Weighted cluster bounds for the t–J model on the dimerized zigzag ladder at n = 7/8

Spin-½ electrons move on an infinite one-dimensional lattice with sites A and B in each cell, and the operators c are projected so that no site is doubly occupied. Each cell's bonds, with the far end's cell offset in brackets, are of three types:
  α (strong): A–B, with t = 1, J = 0.5
  β (weak): B–A(1), with t = 0.8, J = 0.32
  γ (second neighbours): A–A(1), B–B(1), with t = 0.5, J = 0.12
Each site has four bonds.

  H = Σ_bonds [−t T_ij + J(S_i·S_j − (1/4) n_i n_j)],

with T_ij = Σ_σ (c†_iσ c_jσ + h.c.), n_i = n_i↑ + n_i↓ and S_i the spin at i. There are n = 7/8 electrons per site, or 7/4 per cell, and e is the ground-state energy per site. How well do clusters of 2 to 10 sites bound e from below?

Bounds are rounded outwards (lower ones down, upper ones up). Unless stated otherwise, gaps and percentages come from the printed numbers.

Single bonds. Sharing each site's terms equally among its bonds writes H − μ Σ n_i, with μ = 2, as a sum of two-site operators h.
  α, 1 per cell: h = −T_12 + 0.5 S_1·S_2 − 0.125 n_1 n_2 − 0.5(n_1 + n_2). With N = 0 to 2 electrons the lowest levels are 0, −1.5 and −1.5.
  β, 1 per cell: h = −0.8 T_12 + 0.32 S_1·S_2 − 0.08 n_1 n_2 − 0.5(n_1 + n_2). The levels are 0, −1.3 and −1.32.
  γ, 2 per cell: h = −0.5 T_12 + 0.12 S_1·S_2 − 0.03 n_1 n_2 − 0.5(n_1 + n_2). The levels are 0, −1 and −1.12.
A cell has ⟨Σ n_i⟩ = 1.75, so e ≥ [−1.5 − 1.32 + 2 × (−1.12) + 2 × 1.75]/2 = −0.7800.

Upper bounds come from trial states. Uncorrelated sites, filled at random, have energy about −0.10145. A Fermi sea with one fixed spin direction on each site (hardly any net spin) gives e ≤ −0.31746. Matrix-product states of bond dimension 16, 40 and 100 give e ≤ −0.51941, −0.52066 and −0.52099. A gap is the distance from a lower bound to −0.52099, relative to the energy −0.10145 + 0.52099 = 0.41954 gained over the uncorrelated sites.

Anderson's clusters. Averaging a ground state over the lattice's symmetries keeps its energy and gives equivalent terms equal means. All sites are equivalent. So if a cluster operator h has the same total coefficient, for each type of term, as one cell of H − μ Σ n_i, then 2e − 1.75μ = ⟨h⟩, which is at least the lowest level λ of h over all sectors of particle number and Sᶻ. Each bound has its own best μ, and a cluster's means refer to a mixture of the lowest states of h with the right density. The table gives the lower bound on e when each total is shared equally, and when the shares are optimized. Sites are named by position, so B1 is site B of cell 1.
row | sites | shape | bonds | largest sector | equal weights | optimized | gap | seconds
(a) | A0 B0 A1 | triangle | 1α 1β 1γ | 6 | −0.61901 | −0.61792 | 23% | <0.1
(b) | A0 B0 A1 B1 | two triangles | 2α 1β 2γ | 12 | −0.58028 | −0.56520 | 11% | <0.1
(c) | A0 B0 A1 B1 A2 | three triangles | 2α 2β 3γ | 30 | −0.58273 | −0.55801 | 8.8% | 0.1
(d) | A0 B0 A1 B1 A2 B2 | four triangles | 3α 2β 4γ | 90 | −0.56338 | −0.54356 | 5.4% | 0.1
(e) | A0 B0 A1 B1 A2 B2 A3 | five triangles | 3α 3β 5γ | 210 | −0.57084 | −0.54223 | 5.1% | 0.5
(f) | A0 B0 A1 B1 A2 B2 A3 B3 | six triangles | 4α 3β 6γ | 560 | −0.55610 | −0.53513 | 3.4% | 0.4
(g) | A0 B0 A1 B1 A2 B2 A3 B3 A4 | seven triangles | 4α 4β 7γ | 1680 | −0.55672 | −0.53309 | 2.9% | 3
(h) | A0 B0 A1 B1 A2 B2 A3 B3 A4 B4 | eight triangles | 5α 4β 8γ | 4200 | −0.54689 | −0.52962 | 2.1% | 5
With equal weights (c), (e) and (g) each lose to some smaller cluster. Optimized, (d) with 6 sites beats every equal-weight row.

Number the sites as listed, from 1. Row (a) has bonds α 12, β 23, γ 13. Its optimized weights, at μ = 2.36, round to
  h = −T_12 − 0.8 T_23 − T_13 + 0.5 S_1·S_2 + 0.32 S_2·S_3 + 0.24 S_1·S_3 − 0.125 n_1 n_2 − 0.08 n_2 n_3 − 0.06 n_1 n_3 − 1.67 n_1 − 1.39 n_2 − 1.66 n_3.
With 0, 1, 2, … electrons the lowest levels are about 0.00, −3.45, −5.367, −5.365. The proved minimum gives e ≥ [−5.36668 + 2.36 × 1.75]/2 = −0.61834. A separate certificate, not shown, has less rounded coefficients, and its own minimum over all particle numbers gives −0.61792.

Row (c) has bonds α 12 34, β 23 45, γ 13 24 35. Its optimized weights, at μ = 1.9, round to
  h = −0.48 T_12 − 0.52 T_34 − 0.35 T_23 − 0.45 T_45 − 0.41 T_13 − 0.41 T_24 − 0.18 T_35 + 0.09 S_1·S_2 + 0.41 S_3·S_4 + 0.32 S_2·S_3 + 0.13 S_1·S_3 + 0.16 S_2·S_4 − 0.05 S_3·S_5 + 0.01 n_1 n_2 − 0.135 n_3 n_4 − 0.13 n_2 n_3 + 0.05 n_4 n_5 − 0.02 n_1 n_3 − 0.11 n_2 n_4 + 0.07 n_3 n_5 − 0.69 n_1 − 0.8 n_2 − 0.8 n_3 − 0.84 n_4 − 0.67 n_5.
The levels are about 0.00, −1.98, −3.47, −4.15, −4.440, −4.442. The proved minimum gives e ≥ [−4.44221 + 1.9 × 1.75]/2 ≥ −0.55861. A separate certificate with less rounded coefficients gives −0.55801.

Row (d) has bonds α 12 34 56, β 23 45, γ 13 24 35 46. Its optimized weights, at μ = 1.78, round to
  h = −0.5(T_12 + T_56)/2 − 0.5 T_34 − 0.8(T_23 + T_45)/2 − 0.34(T_13 + T_46)/2 − 0.66(T_24 + T_35)/2 + 0.28(S_1·S_2 + S_5·S_6)/2 + 0.22 S_3·S_4 + 0.32(S_2·S_3 + S_4·S_5)/2 + 0.19(S_1·S_3 + S_4·S_6)/2 + 0.05(S_2·S_4 + S_3·S_5)/2 + 0.145(n_1 n_2 + n_5 n_6)/2 − 0.27 n_3 n_4 − 0.08(n_2 n_3 + n_4 n_5)/2 + 0.14(n_1 n_3 + n_4 n_6)/2 − 0.2(n_2 n_4 + n_3 n_5)/2 − 0.82(n_1 + n_6)/2 − 1.35(n_2 + n_5)/2 − 1.39(n_3 + n_4)/2.
The levels are about 0.00, −1.77, −3.03, −3.67, −4.10, −4.202, −4.203. The proved minimum gives e ≥ [−4.20284 + 1.78 × 1.75]/2 = −0.54392. A separate certificate with less rounded coefficients gives −0.54356.

Row (f) has bonds α 12 34 56 78, β 23 45 67, γ 13 24 35 46 57 68. In its certificate, at μ = 1.69, h is the sum over rows of the coefficient times the average of the operators.
operators | equal share | mean at equal shares (uncertified) | optimized coefficient, rounded
T_ij on α bonds, total −1:
  T_12, T_78 | 1/2 | 0.11 | −0.36
  T_34, T_56 | 1/2 | 0.35 | −0.64
T_ij on β bonds, total −0.8:
  T_23, T_67 | 2/3 | 0.22 | −0.44
  T_45 | 1/3 | 0.37 | −0.36
T_ij on γ bonds, total −1:
  T_13, T_68 | 1/3 | 0.15 | −0.27
  T_24, T_57 | 1/3 | 0.15 | −0.32
  T_35, T_46 | 1/3 | 0.26 | −0.41
S_i·S_j on α bonds, total 0.5:
  S_1·S_2, S_7·S_8 | 1/2 | −0.54 | 0.09
  S_3·S_4, S_5·S_6 | 1/2 | −0.30 | 0.41
n_i n_j on α bonds, total −0.125:
  n_1 n_2, n_7 n_8 | 1/2 | 0.87 | 0.095
  n_3 n_4, n_5 n_6 | 1/2 | 0.63 | −0.22
S_i·S_j on β bonds, total 0.32:
  S_2·S_3, S_6·S_7 | 2/3 | −0.25 | 0.16
  S_4·S_5 | 1/3 | −0.31 | 0.16
n_i n_j on β bonds, total −0.08:
  n_2 n_3, n_6 n_7 | 2/3 | 0.74 | −0.01
  n_4 n_5 | 1/3 | 0.60 | −0.07
S_i·S_j on γ bonds, total 0.24:
  S_1·S_3, S_6·S_8 | 1/3 | 0.10 | 0.05
  S_2·S_4, S_5·S_7 | 1/3 | 0.01 | 0.08
  S_3·S_5, S_4·S_6 | 1/3 | 0.01 | 0.11
n_i n_j on γ bonds, total −0.06:
  n_1 n_3, n_6 n_8 | 1/3 | 0.79 | 0.08
  n_2 n_4, n_5 n_7 | 1/3 | 0.71 | −0.04
  n_3 n_5, n_4 n_6 | 1/3 | 0.63 | −0.1
n_i, total −3.38:
  n_1, n_8 | 1/4 | 0.96 | −0.57
  n_2, n_7 | 1/4 | 0.91 | −0.89
  n_3, n_6 | 1/4 | 0.83 | −0.96
  n_4, n_5 | 1/4 | 0.80 | −0.96
The levels are about 0.00, −1.31, −2.33, −3.02, −3.54, −3.84, −4.009, −4.028, −4.022. The proved minimum gives e ≥ [−4.02788 + 1.69 × 1.75]/2 = −0.53519. A separate certificate with less rounded coefficients gives −0.53513. Equal weights let ⟨n_1 n_2⟩ exceed ⟨n_3 n_4⟩ by 0.24, and the optimum brings both to about 0.75.

Reweighting (f) gains 0.02097, or 60% of its gap at equal weights. By the unrounded bounds of separate runs, reweighting only n_i n_j gives 75% of that gain, only n_i gives 75%, only T_ij gives 65% and only S_i·S_j gives 55%. Reweighting all but n_i n_j gives over 99%, all but n_i gives over 99%, all but T_ij gives 98% and all but S_i·S_j gives 90%.

The gap 0.01414 of (f) splits among the terms of H by the difference of their uncertified means:
term | coefficient per site | mean in the bound | in the best trial state | part of the gap
T_ij on α bonds | −0.5 | 0.2374 | 0.2314 | 0.0030
T_ij on β bonds | −0.4 | 0.2261 | 0.2159 | 0.0041
T_ij on γ bonds | −0.5 | 0.1710 | 0.1508 | 0.0101
S_i·S_j on α bonds | 0.25 | −0.4138 | −0.4641 | −0.0126
S_i·S_j on β bonds | 0.16 | −0.2794 | −0.2038 | 0.0121
S_i·S_j on γ bonds | 0.12 | 0.0586 | 0.0412 | −0.0021
Three smaller terms, not listed, make up −0.0005.

Result: −0.52962 ≤ e ≤ −0.52099, a gap of 2.1%. The lower bound comes from row (h), by a separate certificate that is not shown. The best mean-field energy found, −0.31746, is too high by 0.20353 to 0.21216.